Thermal magnetization of the spin-½ anisotropic XY ferromagnet in a field on the triangular lattice at T = 16

The infinite triangular lattice has a site at each integer (x,y). Bonds join sites that differ by (1,0), (0,1) or (1,−1). Each site has Pauli matrices X, Y, Z, and H is the sum of −2 XᵢXⱼ − YᵢYⱼ over bonds and −2 Zᵢ over sites. Bound ⟨Z₁⟩, where spin 1 is on the site at (0,0), in any equilibrium state at temperature T = 16 that has all of H's symmetries.

Bounds are rounded outwards (lower ones down, upper ones up), unless marked "about". Gaps come from the printed numbers.

In equilibrium no local operator a can lower the free energy, which gives the energy–entropy balance ⟨a†[H,a]⟩/T ≥ ⟨a†a⟩ ln(⟨a†a⟩/⟨aa†⟩). The right side is convex, and so at least its tangent (1 + t)⟨a†a⟩ − c⟨aa†⟩ whenever c ≥ eᵗ.

Number the nearby sites 2 = (1,0), 3 = (−1,0), 4 = (0,1), 5 = (0,−1), 6 = (1,−1), 7 = (−1,1), 8 = (2,0), 9 = (1,1), 10 = (2,−1). Then [H, X₁] = 2iZ₁Y₂ + 2iZ₁Y₃ + 2iZ₁Y₄ + 2iZ₁Y₅ + 2iZ₁Y₆ + 2iZ₁Y₇ − 4iY₁ and [H, Z₁] = 4iY₁X₂ + 4iY₁X₃ − 2iX₁Y₂ − 2iX₁Y₃ + 4iY₁X₄ + 4iY₁X₅ − 2iX₁Y₄ − 2iX₁Y₅ + 4iY₁X₆ + 4iY₁X₇ − 2iX₁Y₆ − 2iX₁Y₇, and so on. Symmetry, with complex conjugation, reduces the averages needed below to m₁ = ⟨Z₁⟩, m₂ = ⟨X₁X₂⟩, m₃ = ⟨Y₁Y₂⟩ and m₄ = ⟨Z₁Z₂⟩. Each inequality is scaled to whole numbers.

For a lower bound:
a = X₂ + iY₂ has ⟨a†a⟩ = 2 − 2m₁, ⟨aa†⟩ = 2 + 2m₁ and ⟨a†[H,a]⟩ = −8 + 8m₁ + 24m₂ + 12m₃, and with t = 1/2, c = 5/3 gives −2 + 82m₁ + 18m₂ + 9m₃ ≥ 0.
The positive operator (1 − X₁X₃)(1 − Y₁Y₃) gives 1 − m₂ − m₃ − m₄ ≥ 0.
The positive operator (1 + Z₂Z₄)(1 + Z₁Z₄) gives 1 + 3m₄ ≥ 0.
Added with weights 1, 9, 3, these make 10 + 82m₁ + 9m₂ ≥ 0. As no m exceeds 1 in size, m₁ ≥ −19/82, about −0.232.

For an upper bound:
a = X₂ − iY₂ has ⟨a†a⟩ = 2 + 2m₁, ⟨aa†⟩ = 2 − 2m₁ and ⟨a†[H,a]⟩ = 8 + 8m₁ + 24m₂ + 12m₃, and with t = 1, c = 11/4 gives 8 − 36m₁ + 6m₂ + 3m₃ ≥ 0.
The positive operator (1 − X₁X₃)(1 − Y₁Y₃) gives 1 − m₂ − m₃ − m₄ ≥ 0.
The positive operator (1 − Z₃)(1 − Z₁) gives 1 − 2m₁ + m₄ ≥ 0.
Added with weights 1, 3, 3, these make 14 − 42m₁ + 3m₂ ≥ 0. As no m exceeds 1 in size, m₁ ≤ 17/42, about 0.405.

Imposing this for every a on k connected sites, at 12 equally spaced t up to ±0.6875, with stationarity and positive density matrices on k + 1 sites, is a semidefinite program. Gaps are relative to the last interval's midpoint, 0.117.
k | shapes of k sites | unknown averages | m₁ ≥ | m₁ ≤ | gap | time
1 | 1 | 4 | −0.216 | 0.364 | 496% | 0.08 s
2 | 1 | 23 | 0.030 | 0.203 | 148% | 0.2 s
3 | 3 | 168 | 0.054 | 0.180 | 108% | 7 s

At k = 3, the range is [−0.989, 0.986] without the balance inequalities, [0.026, 0.322] with only the negative t, [0.053, 0.180] with only the positive t, and [0.052, 0.185] with four t up to ±0.5625. Leaving out stationarity gives [0.052, 0.183]. At other temperatures, with the t spaced to suit, it is [0.028, 0.035] at T = 64, [0.048, 0.075] at T = 32, [−0.035, 0.381] at T = 8 and [−0.097, 0.554] at T = 4.